Ising network of six spins with a uniform cavity mode

With Pauli matrices X, Y, Z, and no cut-off on the quanta, whose energy is the unit,
H = h + a†a + gV(a + a†), g = 0.2,
h = 0.5(X₁ + X₂ + X₃ + X₄ + X₅ + X₆) + 0.25(Z₁Z₂ + Z₂Z₃ + Z₂Z₄ + Z₂Z₅ + Z₂Z₆ + Z₃Z₄ + Z₃Z₆ + Z₄Z₅ + Z₅Z₆),
V = Z₁ + Z₂ + Z₃ + Z₄ + Z₅ + Z₆.
Enclose the lowest energy E.

Bounds are rounded outwards (lower ones down, upper ones up). Gaps come from the printed numbers.

h has the lowest level −3.2297. With |A|² = A†A, dropping |a + gV|² leaves h − 0.04V² ≥ −3.392, where
V² = 6 + 2(Z₁Z₂ + Z₁Z₃ + Z₁Z₄ + Z₁Z₅ + Z₁Z₆ + Z₂Z₃ + Z₂Z₄ + Z₂Z₅ + Z₂Z₆ + Z₃Z₄ + Z₃Z₅ + Z₃Z₆ + Z₄Z₅ + Z₄Z₆ + Z₅Z₆).
The bound ignores the commutators
C = [h, V] = −i(Y₁ + Y₂ + Y₃ + Y₄ + Y₅ + Y₆),
D = [V, C] = −2(X₁ + X₂ + X₃ + X₄ + X₅ + X₆),
C†C = 6 + 2(Y₁Y₂ + Y₁Y₃ + Y₁Y₄ + Y₁Y₅ + Y₁Y₆ + Y₂Y₃ + Y₂Y₄ + Y₂Y₅ + Y₂Y₆ + Y₃Y₄ + Y₃Y₅ + Y₃Y₆ + Y₄Y₅ + Y₄Y₆ + Y₅Y₆).

Eigenstates have ⟨[H, Va]⟩ = ⟨(C − V)a − gV²⟩ = 0. Adding cg times this and its adjoint turns the square into |a + g(1 − c)V − gcC|², and leaves h − g²[(1 + c²)V² − c(1 − c)D + c²C†C]. Its lowest level, a lower bound on E for any c, is at least −3.345 at c = 0.15, −3.339 at 0.2, −3.337 at 0.25, −3.341 at 0.3 and −3.361 at 0.4 (near the best of eleven values tried, 30 ms in all). For c = 0.25 the operator is
h − 0.0425V² + 0.0075D − 0.0025C†C = −0.27 + 0.485(X₁ + X₂ + X₃ + X₄ + X₅ + X₆) − 0.005(Y₁Y₂ + Y₁Y₃ + Y₁Y₄ + Y₁Y₅ + Y₁Y₆ + Y₂Y₃ + Y₂Y₄ + Y₂Y₅ + Y₂Y₆ + Y₃Y₄ + Y₃Y₅ + Y₃Y₆ + Y₄Y₅ + Y₄Y₆ + Y₅Y₆) + 0.165(Z₁Z₂ + Z₂Z₃ + Z₂Z₄ + Z₂Z₅ + Z₂Z₆ + Z₃Z₄ + Z₃Z₆ + Z₄Z₅ + Z₅Z₆) − 0.085(Z₁Z₃ + Z₁Z₄ + Z₁Z₅ + Z₁Z₆ + Z₃Z₅ + Z₄Z₆).

The adiabatic bound works with the coordinate q = (a + a†)/2 instead. The zero-point energy of an oscillator of frequency κ gives a†a ≥ (1 − κ²)q² − (1 − κ)/2, and what is left can be minimized at each q. The lowest level of h + 0.4qV is concave in q, so it lies above its chords, and its slope is at most 2.4 in size. At q = 0, ±0.2, …, ±1.4 it is at least −3.23, −3.247, −3.296, −3.378, −3.49, −3.631, −3.8, −3.993. With κ = 0.65 the worst piece is −3.23 − 0.085q + 0.5775q² − 0.175, at q ≈ 0.074, so E ≥ −3.409. A finer and wider grid gives −3.355 at κ = 0.75, and a coherent state at q = 0 gives E ≤ −3.229.

Ritz gives −3.2893 with 1 quantum, −3.29617 with 2 and −3.2971021 with 4. From below, E ≥ x if every 64×64 pivot Fₙ = h + n − x − (n + 1)g²VFₙ₊₁⁻¹V is positive, where a completed square shows Fₙ ≥ n/2 for large n. With that and Ritz at 17 quanta, E is in [−3.2971119, −3.2971118] (0.1 s). Relative to the shift from h's level (≈ 0.0674) the gaps are 141% (square), 59% (commutator) and 86% (adiabatic).

uncertified means | h | V² | D | C†C
lowest level at c = 0 | −3.21 | 4.55 | 11.39 | 7.65
at c = 0.25 | −3.21 | 4.49 | 11.35 | 7.74
Ritz state, with ⟨a†a⟩ ≈ 0.039 | −3.18 | 4.22 | 11.13 | 8.85

As g varies, with the lower bounds on the left:
g | square | commutator (c) | adiabatic (κ) | E | coherent state
0.05 | −3.239 | −3.236 (0.25) | −3.238 (0.985) | [−3.234, −3.233] | −3.229
0.1 | −3.267 | −3.254 (0.25) | −3.260 (0.94) | [−3.245, −3.244] | −3.229
0.15 | −3.317 | −3.287 (0.25) | −3.294 (0.88) | [−3.266, −3.265] | −3.229
0.2 | −3.392 | −3.337 (0.25) | −3.355 (0.75) | [−3.298, −3.297] | −3.229
0.3 | −3.673 | −3.550 (0.25) | −3.563 (0.4) | [−3.429, −3.428] | −3.229
0.4 | −4.562 | −4.483 (0.1) | −4.684 (0.05) | [−4.283, −4.282] | −4.196